Delsarte–Yudin bounds for 92 particles on the sphere S²² with the Gaussian core exp(−r²)

N = 92 classical particles lie on the unit sphere in ℝ²³, and r is the chord between two. The energy E sums exp(−r²) over all 4186 pairs, and E₀ is its minimum.

Bounds are rounded outwards (lower ones down, upper ones up). Gaps come from the printed bounds, and shares of the gap are rounded so that they add up.

With t = x·y = 1 − r²/2, a pair has f(t) = exp(2t − 2). The zonal polynomials of S²² are P₁ = t, P₂ = (23t² − 1)/22, P₃ = (25t³ − 3t)/22, P₄ = (225t⁴ − 50t² + 1)/176, … By the addition theorem, each structure factor S_k = 1 + (1/46) Σ_pairs P_k(t) is a sum of squares. For h = Σ c_k P_k,
E = 4232 c₀ − 46 h(1) + Σ_pairs (f − h) + 46 Σ_(k≥1) c_k S_k,
so E₀ ≥ 4232 c₀ − 46 h(1) if h ≤ f and c₁, c₂, … ≥ 0.

Where should h touch f? The uniform moments are ⟨t^j⟩ = 0, 1/23, 0, 3/575, … If S₁ to S_m vanished, a particle's 91 partners would have Σ t^j = 92⟨t^j⟩ − 1 = −1, 3, −1, −13/25, … up to j = m. Rule m, the Gauss or Radau quadrature for these sums, puts w partners at each root t of a polynomial. As f's derivatives are nonnegative, its Hermite interpolant there is an h ≤ f. Each has c_k ≥ 0, and proves E₀ ≥ 46 Σ w f. The last column is the rule's own 1 + Σ w P_(m+1)(t), which no real configuration can make negative. All entries are calculated from the unrounded t and w.
m | polynomial | t (w) | f(t) | lower bound | S_(m+1)
1 | 91t + 1 | −0.011 (91) | 0.1324 | 554.1 | −3.1
2 | (t + 1)(45t − 1) | −1 (2.96), 0.022 (88.04) | 0.01832, 0.1415 | 575.50 | −2.2
3 | 34t² + 11t − 1 | −0.398 (16.4), 0.074 (74.6) | 0.06111, 0.1569 | 584.585 | 1.2
At m = 4 the rule needs w = −9.0 at t = −1. Rule 3 has S₅ = 1.2, S₆ = 0.93, S₇ = 0.95, S₈ = 1.0, S₉ = 1.0, and nothing negative up to k = 16, so by duality those degrees add nothing.

For an explicit h of degree 3, round the nodes to −0.4, −0.4, 0.1, 0.1 (doubled where h is tangent). Calculated unrounded and shown to 6 decimals, f's divided differences are
order 0: 0.06081, 0.06081, 0.165299, 0.165299
order 1: 0.12162, 0.208978, 0.330598
order 2: 0.174715, 0.24324
order 3: 0.13705
h = 0.06081 + 0.12162(t + 0.4) + 0.174715(t + 0.4)² + 0.13705(t + 0.4)²(t − 0.1)
= 0.13522 + 0.272356t + 0.27065t² + 0.13705t³
= 0.146987 + 0.288802 P₁ + 0.258883 P₂ + 0.120604 P₃.
Here f − h = (t + 0.4)²(t − 0.1)² f⁽⁴⁾(ξ)/24 ≥ 0, h(1) = 0.81528 and E₀ ≥ 584.54.

The best of 360 numerical descents has, numerically, 12 kinds of site, with t from −0.793 to 0.370. Its verified energy gives 584.585 ≤ E₀ ≤ 585.072. Random positions average 617.80, so the correlation energy (the amount that the upper bound saves) is 32.73. Relative to the correlation energy, the gap is 95% at degree 1, 29% at 2 and 1.5% at 3.

Of the remaining gap of 0.487, Σ (f − h) supplies 95.5% (all shares are uncertified, and from unrounded values). Here the trial's pairs are assigned to the relaxed optimum's nearest shell in t:
r | partners, relaxed | partners, trial | share of gap
1.361 | 74.6 | 78.8 | 69.1%
1.672 | 16.4 | 12.2 | 26.4%
The S_k supply 4.5%. Forbidding P_k at degree 3 adds the last column to the relative gap. A 0 means zero within the solvers' tolerance.
k | c_k | relaxed S_k | trial S_k | share of gap | loss
1 | 0.288 | 0 | 2.7×10⁻⁸ | under 0.1% | 979%
2 | 0.256 | 0 | 0.00079 | 1.9% | 93%
3 | 0.117 | 0 | 0.0023 | 2.6% | 28%

No slack term can exceed the gap, so a ground state has S₁ ≤ 0.487/(46c₁) ≤ 0.037, or |Σx| ≤ 1.9.